Size consistency of a 2-RDM bound: one C–C π bond and one C–H σ bond of uracil with its C4–H10 bond stretched to 2.15 Å, far from a copy

A. Uracil (C₄H₄N₂O₂, SMILES O=c1cc[nH]c(=O)[nH]1, with its heavy atoms numbered from the left), with its C4–H10 bond stretched from 1.08 to 2.15 Å. Bond lengths in Å: C3–C4 1.34. We keep 4 electrons in 4 localized RHF/6-31G orbitals, and freeze the other 54. Filled in the mean field: 1 = σ(C4–H10), 2 = π(C3–C4). Empty: 3 = π*(C3–C4), 4 = σ*(C4–H10).

B is a copy of A, with orbitals 5, 6, 7 and 8.

H = Σ h_pq E_pq + ½ Σ (pq|rs)(E_pq E_rs − δ_qr E_ps), where E_pq = a_p†a_q + b_p†b_q, and a and b annihilate up and down electrons. Our bounds are for this finite model, defined by these rounded integrals, with h_pq = h_qp, (pq|rs) = (qp|rs) = (rs|pq) and all others zero. All energies are in millihartree.
h11 = −1500, h22 = −1457, h33 = −1193, h44 = −1288, h55 = −1500, h66 = −1457, h77 = −1193, h88 = −1288, h14 = −195, h23 = 111, h58 = −195, h67 = 111
(11|11) = 469, (11|22) = 283, (11|33) = 334, (11|44) = 470, (22|22) = 443, (22|33) = 437, (22|44) = 285, (33|33) = 486, (33|44) = 340, (44|44) = 505, (55|55) = 469, (55|66) = 283, (55|77) = 334, (55|88) = 470, (66|66) = 443, (66|77) = 437, (66|88) = 285, (77|77) = 486, (77|88) = 340, (88|88) = 505
(12|12) = 10, (13|13) = 20, (14|14) = 174, (23|23) = 122, (24|24) = 8, (34|34) = 17, (56|56) = 10, (57|57) = 20, (58|58) = 174, (67|67) = 122, (68|68) = 8, (78|78) = 17
(11|14) = 23, (11|23) = −75, (22|14) = 90, (22|23) = 26, (33|14) = 123, (33|23) = −34, (44|14) = −2, (44|23) = −77, (55|58) = 23, (55|67) = −75, (66|58) = 90, (66|67) = 26, (77|58) = 123, (77|67) = −34, (88|58) = −2, (88|67) = −77
(12|13) = −13, (12|24) = 8, (12|34) = −12, (13|24) = −11, (13|34) = 18, (14|23) = −44, (24|34) = −11, (56|57) = −13, (56|68) = 8, (56|78) = −12, (57|68) = −11, (57|78) = 18, (58|67) = −44, (68|78) = −11

A and B are so far apart that they don't interact, but we treat them as one system, with one electron removed, so N = 7. Does the error of a lower bound add over the two, and how cheaply can we bound the energy E of the lowest doublet to within 1, using no density matrix that covers a whole molecule? The variational 2-RDM (two-electron reduced density matrix) lower bound, or bootstrap, is a semidefinite program. Its unknowns are the one- and two-body moments (expectation values), and it minimizes ⟨H⟩ under conditions that the true state meets. The moments that it finds, the minimizer, need not be those of any state. They can be taken real, and averaged over spin rotations, the changes of orbitals' signs that leave H unchanged and a common phase of A's orbitals. For an open shell, averaging over rotations makes the program smaller but the bound weaker. We start with the sum rules ⟨N⟩ = 7, ⟨E_pq N⟩ = 7⟨E_pq⟩ and ⟨S²⟩ = ¾, and with ⟨O†O⟩ ≥ 0 for every O that removes two electrons (the P condition), adds two (Q) or moves one (G). At each step we try further conditions, going on to larger ones, up to a limit, if none gains much. We shortlist them by their results, and from that list keep the cheapest that meets the target, or else the cheapest that gains at least two thirds as much as the best.

For orbital 1, say, α1 = a1†a1, β1 = b1†b1, α1′ = 1 − α1, n1 = E11, m1 = 2 − n1, q1 = n1 − 1, S1 is its spin, and z1, s1 and d1 project on zero, single and double occupation. A configuration lists the number of electrons in each orbital. The upper bound comes from a trial state, here an equal mixture of the two degenerate lowest doublet eigenvectors, at −7479.69. Its main configurations, with their weights rounded down, are 22002100 38.8%, 21002200 38.8%, 02022100 4.0%, 21000202 4.0%, 01022200 2.6%, 22000102 2.6%. Numbers are computed in floating point unless they are called proved. Proved bounds are rounded outwards. Unproved energies and gains can be off by 1 in their last digit, as we round them so that they add up. Working uses the printed numbers, an expectation value given without working uses the unrounded moments, and a 0 may be a small number rounded.

The best way to share the electrons is A with 3 electrons and spin ½, at −3508.37, and B with 4 electrons and spin 0, at −3971.32, or the reverse. On each alone, P, Q and G leave gaps of 3.82 and 2.80, which add up to 6.62. H has no terms that link A and B, so equally good minimizers can differ in the moments that do, and a difference or violation there may cost no energy.

Step 1. P, Q and G give −7556.05, which leaves a gap of 76.36. We show a few of the moments, rounded, in units of 10⁻³. We mostly pick ones that differ a lot from the trial state's, or that a test below depends on.
moment | meaning | trial state | minimizer
m1 | holes in σ(C4–H10) of A | 181 | 341
m5 | holes in σ(C4–H10) of B | 181 | 341
q6 | excess electrons in π(C3–C4) of B | 465 | 592
m1n3 | holes in σ(C4–H10) of A times electrons in π*(C3–C4) of A | 14 | 102
m1q2 | holes in σ(C4–H10) of A times excess electrons in π(C3–C4) of A | 88 | 253
m5q6 | holes in σ(C4–H10) of B times excess electrons in π(C3–C4) of B | 88 | 253
E32² | a pair from π(C3–C4) of A to π*(C3–C4) of A | −155 | −256
Against the trial state, the minimizer changes the terms of H that move no electrons by −46.4. Among the others, it saves most on moving a pair from π(C3–C4) of A to π*(C3–C4) of A (−12.3), then a pair from π(C3–C4) of B to π*(C3–C4) of B (−12.3), then two electrons from σ(C4–H10) of A and π(C3–C4) of A to π*(C3–C4) of A and σ*(C4–H10) of A (−10.4).

From the trial state to the minimizer, A's mean number of electrons goes 3.5000 → 3.5000, its variance 0.2500 → 0.0109 and its squared spin 0.3750 → 0.3463. A's energy changes by −38.18, and B's by −38.18.

At each step we separately build a bound on each molecule's own energy, and may reserve a numbered test for one of them, even if other kinds of test promise more. To find the other numbered tests, we scan thousands of simple inequalities at the minimizer, and pick a few that it breaks, favouring short ones with a large estimated gain. For contrast, we sometimes add one that it meets.

(1) X = q2 + n3 + n4 − m1, the electrons in molecule A less 3, takes integer values, so X² ≥ X.
⟨X⟩ = ⟨q2 + n3 + n4 − m1⟩ = 592 + 75 + 174 − 341 = 500
⟨X²⟩ = ⟨1 + m1 + n3 + n4 + 2 z1 − s2 + 2 d3 + 2 d4 − 2 m1q2 − 2 m1n3 − 2 m1n4 + 2 q2n3 + 2 q2n4 + 2 n3n4⟩ = 1000 + 341 + 75 + 174 + 2(76) − 361 + 2(29) + 2(82) − 2(253) − 2(102) − 2(344) + 2(−67) + 2(23) + 2(74) = 265
⟨½X(X − 1)⟩ = ½(265) − ½(500) = −117.5, which is impossible. The trial state gives 0.

(2) An odd number of electrons in σ(C4–H10) of B, π*(C3–C4) of B and σ*(C4–H10) of B leaves a net spin. With Y = m5 − 2 q6 − n7 − n8 + 1 and T = S5 − S7 − S8, Y + 2Tz is odd, so its square is at least 1, and averaging over rotations gives 3Y² + 4T² ≥ 3.
⟨Y²⟩ = ⟨5 + 3 m5 − 4 q6 − n7 − n8 + 2 z5 − 4 s6 + 2 d7 + 2 d8 − 4 m5q6 − 2 m5n7 − 2 m5n8 + 4 q6n7 + 4 q6n8 + 2 n7n8⟩ = 5000 + 3(341) − 4(592) − 75 − 174 + 2(76) − 4(361) + 2(29) + 2(82) − 4(253) − 2(102) − 2(344) + 4(−67) + 4(23) + 2(74) = 404
⟨T²⟩ = ⟨¾ s5 + ¾ s7 + ¾ s8 − 2 S5·S7 − 2 S5·S8 + 2 S7·S8⟩ = ¾(189) + ¾(18) + ¾(11) − 2(8) − 2(−3) + 2(−9) = 135.5
⟨3Y² + 4T² − 3⟩ = 3(404) + 4(135.5) − 3000 = −1246, which is impossible. The trial state gives 298. Mixing in 1246/1544 ≈ 81% of the trial state would repair it, so alone it can close at most that much of the gap.

(3) Let F be the part of H on molecule A.
Diagonalizing it for each number of electrons and spin that can occur there, and rounding down to eighths, shows that F is at least: (0, 0) 0, (1, ½) −1616, (2, 0) −2705, (2, 1) −2735.5, (3, ½) −3508.375, (3, 3/2) −3399.875, (4, 0) −3971.375, (4, 1) −3868.375, (4, 2) −3640, (5, ½) −3884.125, (5, 3/2) −3654.75, (6, 0) −3376.625, (6, 1) −3385.75, (7, ½) −2491.375, (8, 0) −1079.
With X = n1 + n2 + n3 + n4 − 3, it follows that F ≥ L = −3508.375 − 463 X. This is a subsystem constraint.
As plain numbers, the minimizer has ⟨F⟩ = −3778.03 and ⟨X⟩ = 0.5, so ⟨F − L⟩ = −3778.03 + 3508.375 + 463(0.5) = −38.155, which is impossible. The trial state gives 0.03.

Erdahl's T1 condition is ⟨O†O + OO†⟩ ≥ 0 for any sum O of products of three annihilators. The three-body terms cancel. T2 is like T1, but for products of a creator followed by two annihilators. Braces limit O to some orbitals. Three sets in braces give the orbitals for each of O's three factors. Doublet or quartet limits O to that spin.
A condition's cost is its number of Lagrange multipliers: one for an equation or inequality, and r(r + 1)/2 for each spin block with r rows, which makes 6304 for P, Q and G. Its least eigenvalue is that of its matrix at the current minimizer, in the moments' units, with a row for each distinct product of operators. Its gain is the rise in the bound when we add it and solve again.
We usually include T1 or T2 on one whole molecule, drawn at random. To search for good orbitals for another condition, we estimate the gains of many choices, solve with up to three of the most promising, and list the best. Other candidates may just take the orbitals of a numbered test. In all we solve with 13 conditions, and list 8.
condition | cost | least eigenvalue | gain
(3) alone | 1 | – | 38.01
(1) alone | 1 | – | 51.74
(2) alone | 1 | – | 8.52
T1 on {5,6,7,8} | 220 | −40 | 16.99
quartet T2 on {1,2,3,4} | 300 | −21 | 2.46
quartet T1 on {1,2,4,5,6,7,8} | 630 | −27 | 2.13
T1 on {1,4,5}{1,4,6}{2,3,8} | 1074 | −40 | 12.26
T2 on {5,6,7,8} | 2380 | −28 | 5.62
We keep (1) alone, and the gap falls to 24.62.

Step 2.
moment | meaning | trial state | minimizer
d3 | π*(C3–C4) of A doubly occupied | 13 | 24
m1 | holes in σ(C4–H10) of A | 181 | 316
m5 | holes in σ(C4–H10) of B | 181 | 316
m1n4 | holes in σ(C4–H10) of A times electrons in σ*(C4–H10) of A | 333 | 410
E32² | a pair from π(C3–C4) of A to π*(C3–C4) of A | −155 | −231

A's mean number of electrons goes 3.5000 → 3.5000, its variance 0.2500 → 0.2500 and its squared spin 0.3750 → 0.3936. A's energy changes by −12.31, and B's by −12.31.

(4) W = 2 S3·S4 − S1·S3 vanishes unless π*(C3–C4) of A has an unpaired electron. If only orbital 4 has one too, W ≥ −3/2, and if only 1 has, W ≥ −¼. If both have, W is ¼ in the quartet and −¼ ± ½√7 in the doublets. So, rounding down, W ≥ −(13/8) s3.
⟨(13/8) s3 + 2 S3·S4 − S1·S3⟩ = (13/8)(6) + 2(−10) − 5 = −15.25, which is impossible. The trial state gives 10.3. So alone it can close at most 15.25/25.55 ≈ 60% of the gap.

(5) X = m1 − n4, or 2 less the electrons in σ(C4–H10) of A and σ*(C4–H10) of A, takes integer values, so X² ≥ X.
⟨X⟩ = ⟨m1 − n4⟩ = 316 − 206 = 110
⟨X²⟩ = ⟨m1 + n4 + 2 z1 + 2 d4 − 2 m1n4⟩ = 316 + 206 + 2(75) + 2(82) − 2(410) = 16
⟨½X(X − 1)⟩ = ½(16) − ½(110) = −47, which is impossible. The trial state gives 0.9.

(6) Let F be the part of H on molecule A.
Diagonalizing it for each number of electrons and spin that can occur there shows that F is at least: (0, 0) 0, (1, ½) −1616, (2, 0) −2705, (2, 1) −2735.5, (3, ½) −3508.375, (3, 3/2) −3399.875, (4, 0) −3971.375, (4, 1) −3868.375, (4, 2) −3640, (5, ½) −3884.125, (5, 3/2) −3654.75, (6, 0) −3376.625, (6, 1) −3385.75, (7, ½) −2491.375, (8, 0) −1079.
With X = n1 + n2 + n3 + n4 − 3 and T = S1 + S2 + S3 + S4, it follows that F ≥ L = −3535.5 − 582 X + 146 X² + 36 T².
As plain numbers, the minimizer has ⟨F⟩ = −3752.16, ⟨X⟩ = 0.5, ⟨X²⟩ = 0.5 and ⟨T²⟩ = 0.3936, so ⟨F − L⟩ = −3752.16 + 3535.5 + 582(0.5) − 146(0.5) − 36(0.3936) ≈ −12.83, which is impossible. The trial state gives 0.16.

We can ask that a few orbitals have a positive reduced density matrix, with only the electron numbers and spins that the other orbitals can complete. Its higher moments are new unknowns, shared with any other condition on those orbitals. A density matrix has a row for each allowed state. Higher moments are chosen to make the least eigenvalue as large as possible, even where kept conditions share them.
We solve with 16 conditions, and list 11.
condition | cost | least eigenvalue | gain
(5) alone | 1 | – | 1.77
(4) alone | 1 | – | 0.27
(6) alone | 1 | – | 2.46
(5) for every choice of orbitals | 28 | – | 3.74
density matrix of {1,3,4} | 105 | −1.8 | 2.16
T1 on {2,4}{1,2,3}{1,2,3} | 130 | −34 | 3.75
quartet T2 on {5,6,7}†{5,7,8}{6,7,8} | 171 | −9.2 | 1.67
quartet T2 on {1,2,3,4} | 300 | −17 | 2.02
quartet T1 on {1,2,3,4,5,6,7} | 630 | −14 | 0.04
T1 on {2,5,6,7,8} | 875 | −34 | 4.27
T2 on {5,6,7,8} | 2380 | −21 | 5.08
We keep (5) for every choice of orbitals, and the gap falls to 20.88.

Step 3.
moment | meaning | trial state | minimizer
d7 | π*(C3–C4) of B doubly occupied | 13 | 23
m1m5 | holes in σ(C4–H10) of A times holes in σ(C4–H10) of B | 32 | 138
n4m5 | electrons in σ*(C4–H10) of A times holes in σ(C4–H10) of B | 32 | 129
S6·S7 | spin correlation of π(C3–C4) of B and π*(C3–C4) of B | −1 | −6
E41E32 | electrons from σ(C4–H10) of A to σ*(C4–H10) of A and from π(C3–C4) of A to π*(C3–C4) of A | 86 | 164

A's mean number of electrons goes 3.5000 → 3.5000, its variance 0.2500 → 0.2500 and its squared spin 0.3750 → 0.3405. A's energy changes by −10.44, and B's by −10.44.

(7) The spin of π*(C3–C4) of B can't pair fully with π(C3–C4) of B and σ*(C4–H10) of B at once. They have spin j ≤ 1, and its product with a spin ½ is at least −(j + 1)/2. So S7·(S6 + S8) ≥ −s7.
⟨s7 + S6·S7 + S7·S8⟩ = 3 + (−6) + (−5) = −8, which is impossible. The trial state gives 6.8. So alone it can close at most 8/14.8 ≈ 54% of the gap.

The Brillouin conditions are ⟨[H, E_pq]⟩ = 0, which holds in any eigenstate.
We solve with 15 conditions, and list 10.
condition | cost | least eigenvalue | gain
(7) alone | 1 | – | 0.30
Brillouin conditions | 28 | – | 0.00
density matrix of {6,7,8} | 105 | −0.67 | 2.72
T1 on {6,8}{5,6,7}{5,7,8} | 181 | −27 | 2.24
quartet T1 on {1,2,3,4,5,8} | 210 | −0.57 | 0.00
T1 on {5,6,7,8} | 220 | −27 | 2.57
quartet T2 on {1,2,3,4} | 300 | −17 | 3.04
T1 on {1,2,3,4,6} | 875 | −27 | 2.57
quartet T2 on {6,7}†{2,4,5,6,7,8}{3,4,5,6,7,8} | 903 | −5.6 | 0.91
T2 on {5,6,7,8} | 2380 | −23 | 5.88
The last addition has raised the gain of quartet T2 on {1,2,3,4} from 2.02 to 3.04. We keep T2 on {5,6,7,8}, and the gap falls to 15.00.

Step 4. The unit is now 10⁻⁴.
moment | meaning | trial state | minimizer
d3 | π*(C3–C4) of A doubly occupied | 129 | 227
m1m5 | holes in σ(C4–H10) of A times holes in σ(C4–H10) of B | 323 | 1355
m1n8 | holes in σ(C4–H10) of A times electrons in σ*(C4–H10) of B | 320 | 1312
m5n8 | holes in σ(C4–H10) of B times electrons in σ*(C4–H10) of B | 3335 | 3682
E41 | an electron from σ(C4–H10) of A to σ*(C4–H10) of A | 775 | 814
Against the trial state, the minimizer changes the terms of H that move no electrons by +17.0. Among the others, it saves most on moving an electron from σ(C4–H10) of A to σ*(C4–H10) of A (−6.9), then two electrons from σ(C4–H10) of A and π(C3–C4) of A to π*(C3–C4) of A and σ*(C4–H10) of A (−6.8), then a pair from π(C3–C4) of A to π*(C3–C4) of A (−4.7).

A's mean number of electrons goes 3.5000 → 3.4900, its variance 0.2500 → 0.2499 and its squared spin 0.3750 → 0.3484. A's energy changes by −5.82, and B's by −9.18.

(8) An odd number of electrons in π(C3–C4) of A leaves a net spin. With Y = q2 and T = S2 + 2 S3, Y + 2Tz is odd, so 3Y² + 4T² ≥ 3.
⟨Y²⟩ = ⟨1 − s2⟩ = 10000 − 5020 = 4980
⟨T²⟩ = ⟨¾ s2 + 3 s3 + 4 S2·S3⟩ = ¾(5020) + 3(32) + 4(−57) = 3633
⟨3Y² + 4T² − 3⟩ = 3(4980) + 4(3633) − 30000 = −528, which is impossible. The trial state gives 1190. So alone it can close at most 528/1718 ≈ 31% of the gap.

(9) Let F be the part of H on molecule B.
Diagonalizing it for each number of electrons and spin that can occur there shows that F is at least: (0, 0) 0, (1, ½) −1616, (2, 0) −2705, (2, 1) −2735.5, (3, ½) −3508.375, (3, 3/2) −3399.875, (4, 0) −3971.375, (4, 1) −3868.375, (4, 2) −3640, (5, ½) −3884.125, (5, 3/2) −3654.75, (6, 0) −3376.625, (6, 1) −3385.75, (7, ½) −2491.375, (8, 0) −1079.
With X = n5 + n6 + n7 + n8 − 4 and T = S5 + S6 + S7 + S8, it follows that F ≥ L = −3971.5 − 290 X + 146 X² + 36 T².
As plain numbers, the minimizer has ⟨F⟩ = −3749.03, ⟨X⟩ = −0.49, ⟨X²⟩ = 0.49 and ⟨T²⟩ = 0.3982, so ⟨F − L⟩ = −3749.03 + 3971.5 + 290(−0.49) − 146(0.49) − 36(0.3982) ≈ −5.51, which is impossible. The trial state gives 0.16.

T2′ extends T2 by letting each of its two squares add its own single annihilators, on any of the same orbitals, to O.
We solve with 15 conditions, and list 11.
condition | cost | least eigenvalue | gain
(9) alone | 1 | – | 1.46
(8) alone | 1 | – | 0.14
density matrix of {2,3} | 15 | −17 | 1.02
quartet T2 on {1,2,3}†{1,3,4}{2,3,4} | 171 | −114 | 2.22
T1 on {2,4}{1,2,3}{1,3,4} | 181 | −272 | 2.26
T1 on {1,2,3,4} | 220 | −272 | 2.59
quartet T2 on {1,2,3,4} | 300 | −169 | 3.03
quartet T1 on {1,2,3,4,6,7,8} | 630 | −6.1 | 0.00
T1 on {1,2,3,4,6} | 875 | −272 | 2.59
T1 on {1,2,3,4,6,7} | 2695 | −272 | 2.76
T2′ on {1,2,3,4} | 2928 | −322 | 7.05
We keep T2′ on {1,2,3,4}, and the gap falls to 7.95.

Step 5.
moment | meaning | trial state | minimizer
q6 | excess electrons in π(C3–C4) of B | 4651 | 4658
s6 | π(C3–C4) of B singly occupied | 4974 | 5087
m1n8 | holes in σ(C4–H10) of A times electrons in σ*(C4–H10) of B | 320 | 1270
n4n8 | electrons in σ*(C4–H10) of A times electrons in σ*(C4–H10) of B | 317 | 1284
E85 | an electron from σ(C4–H10) of B to σ*(C4–H10) of B | 775 | 766

A's mean number of electrons goes 3.5000 → 3.5099, its variance 0.2500 → 0.2499 and its squared spin 0.3750 → 0.3910. A's energy changes by −7.94, and B's by −0.01.

(10) Let T = S3 + S6 + S7, the spin of π*(C3–C4) of A, π(C3–C4) of B and π*(C3–C4) of B, and X = s6 − s3 − s7. If just 6 is singly occupied, X = 1 and a spin is left over, so T² ≥ ¾. Otherwise X ≤ 0. So T² ≥ ¾X.
⟨T² − ¾X⟩ = ⟨(3/2) s3 + (3/2) s7 + 2 S3·S6 + 2 S3·S7 + 2 S6·S7⟩ = (3/2)(135) + (3/2)(110) + 2(−63) + 2(−17) + 2(−29) = 149.5, so it holds. The trial state gives 310.

(11) This tests the amplitude for moving an electron from π(C3–C4) of B to π*(C3–C4) of B with the T1 operators u = a6b6a7 and v = a6a7b7, writing (u,v) for ⟨u†v + vu†⟩.
(u,u) = ⟨α6β6α7 + α6′β6′α7′⟩ = ⟨½ − ½ q6 − ½ s6 + ½ q6n7⟩ = 5000 − ½(4658) − ½(5087) + ½(−284) = −14.5, which is already impossible
(v,v) = ⟨α6α7β7 + α6′α7′β7′⟩ = ⟨½ − ½ q6 − ½ n7 + d7 + ½ q6n7⟩ = 5000 − ½(4658) − ½(422) + 156 + ½(−284) = 2474
(u,v) = ⟨b7†b6 − b7†b6α6 − b7†b6α7⟩ = ⟨−½ E76n7 + ½ E76m6⟩ = −½(37) + ½(504) = 233.5
For O = 9u − v, (O,O) = 81(−14.5) + 2474 − 18(233.5) = −2903.5, which is impossible. The trial state gives 842.

We solve with 20 conditions, and list 12. From a long list like this one we also drop some at random, but never the best of all.
condition | cost | least eigenvalue | gain
T1 on {6,7} | 3 | −36 | 0.17
density matrix of {6,7} | 15 | −15 | 0.17
density matrix of {3,6,7} | 105 | −4.5 | 0.17
T1 on {1,2,3,4} | 220 | −44 | 0.34
quartet T2 on {1,2,3,4} | 300 | 0 | 0.00
T1 on {2,3,5,6,7} | 875 | −39 | 0.33
density matrix of {2,4,5,8} | 944 | −1.5 | 0.02
quartet T1 | 1596 | 20 | 0.00
T2′ on {5,6,7,8} | 2928 | −40 | 1.16
T1 on {1,2,3,4,5,6,7} | 6958 | −44 | 0.53
quartet T2 on {1,3,4,5,6,7,8} | 10878 | −13 | 0.00
all of T1 | 15792 | −59 | 0.73
The last addition has cut the gain of quartet T2 on {1,2,3,4} from 3.03 to 0.00. We keep T2′ on {5,6,7,8}, and the gap falls to 6.79.

Step 6.
moment | meaning | trial state | minimizer
q2 | excess electrons in π(C3–C4) of A | 4651 | 4662
s2 | π(C3–C4) of A singly occupied | 4974 | 5073
m1n8 | holes in σ(C4–H10) of A times electrons in σ*(C4–H10) of B | 320 | 1247
n4n8 | electrons in σ*(C4–H10) of A times electrons in σ*(C4–H10) of B | 317 | 1290
E41 | an electron from σ(C4–H10) of A to σ*(C4–H10) of A | 775 | 749

A's mean number of electrons goes 3.5000 → 3.5000, its variance 0.2500 → 0.2500 and its squared spin 0.3750 → 0.3985. A's energy changes by −3.393, and B's by −3.393.

(12) This tests the amplitude for moving an electron from π(C3–C4) of A to π*(C3–C4) of A with the T1 operators u = a2b2a3 and v = a2a3b3.
(u,u) = ⟨α2β2α3 + α2′β2′α3′⟩ = ⟨½ − ½ q2 − ½ s2 + ½ q2n3⟩ = 5000 − ½(4662) − ½(5073) + ½(−270) = −2.5, which is already impossible
(v,v) = ⟨α2α3β3 + α2′α3′β3′⟩ = ⟨½ − ½ q2 − ½ n3 + d3 + ½ q2n3⟩ = 5000 − ½(4662) − ½(410) + 137 + ½(−270) = 2466
(u,v) = ⟨b3†b2 − b3†b2α2 − b3†b2α3⟩ = ⟨−½ E32n3 + ½ E32m2⟩ = −½(39) + ½(553) = 257
For O = 9u − v, (O,O) = 81(−2.5) + 2466 − 18(257) = −2362.5, which is impossible. The trial state gives 842.

condition | cost | least eigenvalue | gain
(12) with any coefficients | 3 | −29 | 0.15
Brillouin conditions | 28 | – | 0.00
quartet T1 | 1596 | 16 | 0.00
all of T1 | 15792 | −44 | 0.69
We keep all of T1, and the gap falls to 6.10.

We stop here, at our limit of six steps.

In place of our additions, the density matrices of {1,2,3,4} and {5,6,7,8} would treat each molecule exactly, cost 1888 and leave 0.00. Since H conserves A's number of electrons, we could also fix it with further sum rules, and take the least of the bounds for all possible numbers. For those nearest the trial state's, P, Q and G alone then give −6621.19 for 2, −7486.51 for 3, −7486.51 for 4 and −6621.19 for 5.

Our six additions cost 24057, and fall short of the target. Leaving out each addition in turn would lose 26.18, 0.00, 0.00, 4.80, 1.12 and 0.69. For comparison, P, Q and G would leave 43.73 with all of T1 at a cost of 15792, or 61.84 with all of T2′ at a cost of 164856.

For the member of the multiplet with Sz = S, which S₊ annihilates, instead of the average over rotations, P, Q and G alone would cost 18200 and leave an energy gap of 67.76.

For the conditions that we kept, the Lagrange multipliers write H as a constant plus terms with nonnegative expectation values (a sum-of-squares certificate, too long to print). Rounding them and the trial state, checking in exact arithmetic and rounding the result outwards proves −7485.79 ≤ E ≤ −7479.68.
Evaluating the certificate in the trial state shows where the remaining gap is, rounded so as to add up: 0.24 in P, 2.34 in G, 0.04 in T2 on {5,6,7,8}, 1.64 in T2′ on {1,2,3,4}, 1.61 in T2′ on {5,6,7,8} and 0.23 in all of T1. The other conditions have under 0.01 each.